Jaynes–Cummings–Hubbard model on the ladder with unequal legs at filling 1

Each site of the infinite ladder with unequal legs (one leg of A sites and one of B sites) holds any number of photons a, and one two-level atom with lowering operator σ, so that n = a†a + σ†σ counts excitations. An A site (1/2 of all) has 2 AA bonds and 1 rung bond, and a B site has 2 BB bonds and 1 rung bond.
H = −Σ_AA K_ij − Σ_BB K_ij − ½ Σ_rung K_ij + Σ u_i, with K_ij = a_i†a_j + h.c. and u = −10(a†σ + σ†a), to which B sites add (2/3)n.
Bound e, the lowest energy per site at mean density ⟨n⟩ = 1.

Bounds and percentage ranges are rounded outwards (lower ends down, upper ends up). Gaps and other percentages come from the printed numbers.

Anderson's bound writes H as a sum of overlapping cluster Hamiltonians h, each at least its lowest level. A chemical potential handles the density: replacing u by v = u + 7.3n shifts e by 7.3. Each h conserves N = Σ n, so small N can be diagonalized (levels at or near the minimum are rounded down, to certified floors). For the tail of large N, h is bounded by a sum of one-site floors, since ±K_ij ≤ n_i + n_j, and a tangent to the lower polariton, −10√n, gives u ≥ −15/2 − (10/3)n before the shift on B.
An AA bond has h = −K₁₂ + 0.4(v₁ + v₂). On |σ, σ⟩, |a, σ⟩, |a, a⟩, |aσ, 0⟩, |a², 0⟩ (symmetrized) it is [5.84, −4√2, 0, 0, 0; −4√2, 5.84, −4√2, −1, 0; 0, −4√2, 5.84, 0, −2; 0, −1, 0, 5.84, −4√2; 0, 0, −2, −4√2, 5.84]. For N = 0…5 the lowest levels are 0, −1.611, −2.6936, −2.67, −2.319, −1.769. For whole n the floor is (44/75)n − 3 ≥ 0.58n − 3 on each end, so h ≥ 0.58N − 6, which is at least −2.52 from N = 6 on.
A BB bond has h = −K₁₂ + 0.4(v₁ + v₂). For N = 0…4 the lowest levels are 0, −1.344, −2.1603, −1.87, −1.252. For whole n the floor is (64/75)n − 3 ≥ 0.85n − 3 on each end, so h ≥ 0.85N − 6, which is at least −1.75 from N = 5 on.
A rung bond, from A to B, has h = −½K₁₂ + 0.2v₁ + 0.2v₂. For N = 0…6 the lowest levels are 0, −0.748, −1.2155, −1.14, −0.901, −0.563, −0.155. For whole n the floor is (22/75)n − 1.5 ≥ 0.29n − 1.5 on A and (32/75)n − 1.5 ≥ 0.29n − 1.5 on B, so h ≥ 0.29N − 3, which is at least −0.97 from N = 7 on.
So e ≥ −7.3 + 1/2 × (−2.6936) + 1/2 × (−2.1603) + 1/2 × (−1.2155) ≥ −10.335.

For the star of bonds around an A site, let h be 0.64u + 5.09n at the centre, plus the mean of 0.3u + 2.46n − K over its 2 AA neighbours, plus 0.08u + 0.65n − 0.26K for its rung neighbour. For N = 0…7 the lowest levels are 0, −1.464, −1.931, −2.251, −2.3962, −2.319, −2.141, −1.899, and none is below −1.611 from there to N = 29. For whole n the floor is (509/300)n − 4.8 ≥ 0.176n − 4.8 on the centre, 0.23n − 1.125 ≥ 0.176n − 1.125 on each of 2 tips and (53/300)n − 0.6 ≥ 0.176n − 0.6 on one tip, so h ≥ 0.176N − 7.65, which is at least −2.37 from N = 30 on.
For the star of bonds around a B site, let h be 0.62u + 4.83n at the centre, plus the mean of 0.3u + 2.7n − K over its 2 BB neighbours, plus 0.06u + 0.63n − 0.24K for its rung neighbour. For N = 0…6 the lowest levels are 0, −1.124, −1.374, −1.4852, −1.48, −1.263, −0.974, and none is below −0.641 from there to N = 30. For whole n the floor is (581/300)n − 4.65 ≥ 0.19n − 4.65 on the centre, 0.45n − 1.125 ≥ 0.19n − 1.125 on each of 2 tips and 0.19n − 0.45 ≥ 0.19n − 0.45 on one tip, so h ≥ 0.19N − 7.35, which is at least −1.46 from N = 31 on.
The stars add up to H with u replaced by u + 8.18n, so e ≥ −8.18 + 1/2 × (−2.3962) + 1/2 × (−1.4852) ≥ −10.121.

Trial states bound e from above. The best Gutzwiller product of one-site states that was found has probabilities P(0), P(1), … ≈ 0.103, 0.747, 0.139, 0.010, 0.001, <0.001, … with |⟨a⟩| = 0.66 and |⟨σ⟩| = 0.37 on A, and 0.161, 0.740, 0.094, 0.005, <0.001, … with |⟨a⟩| = 0.61 and |⟨σ⟩| = 0.38 on B. From its unrounded amplitudes, on-site energy −8.8877 and hopping −1.0028 give e ≤ −9.890. Products of clusters of 2 sites, holding 1/2 of the AA bonds and 1/2 of the BB bonds, give −9.924. Matrix-product states of bond dimension 2, 4, 8 and 12 give −9.939, −9.980, −10.003 and −10.006.

In the table, a cluster's bonds first have equal weights within a class, each with its share of its ends. Then each u, n and bond gets its own weight. The chemical potential is optimized for every entry. Sectors up to the listed N (lower for a row's smaller clusters) are certified one by one, on symmetric states, which hold the lowest level by Perron–Frobenius. An asterisk means that the tail's floor is reached, so a higher N could do better. Gaps from the reweighted bounds to −10.006 are relative to T = 0.868, the size of the hopping energy in the matrix-product state.
clusters | sites | N ≤ | states in the largest sector | e ≥ (equal) | e ≥ (reweighted) | gap | seconds
bonds | 2, 2, 2 | 18 | 72 | −10.335 | −10.334 | 38% | 0.3
pairs of adjacent bonds of one class + rung bonds | 3, 3, 2 | 23 | 1082 | −10.230 | −10.216 | 24% | 3
stars | 4, 4 | 30 | 36981 | −10.136 | −10.118* | 13% | 43
4-rings | 4 | 14 | 3710 | −10.188 | −10.188 | 21% | 0.4

For the stars, leaving the weights of n, of u or of the bonds unoptimized gives −10.130, −10.133 or −10.119. With all weights free, also making equivalent sites agree on every P(n) up to n = 4 gives −10.114. Thus −10.114 ≤ e ≤ −10.006, and the Gutzwiller bound is too high by 13% to 26% of T.

With the hopping scaled by s, using reweighted 4-rings:
s | e ≥ | Gutzwiller e ≤
1/4 | −9.700 | −9.666
1/2 | −9.799 | −9.666
3/4 | −9.963 | −9.697
5/4 | −10.469 | −10.178
3/2 | −10.796 | −10.520
2 | −11.546 | −11.297
As e is concave in s, the true hopping energy at s = 1 is at least (−11.546 + 10.006)/1 = −1.54 and at most (−10.006 + 9.799)/0.5 = −0.414.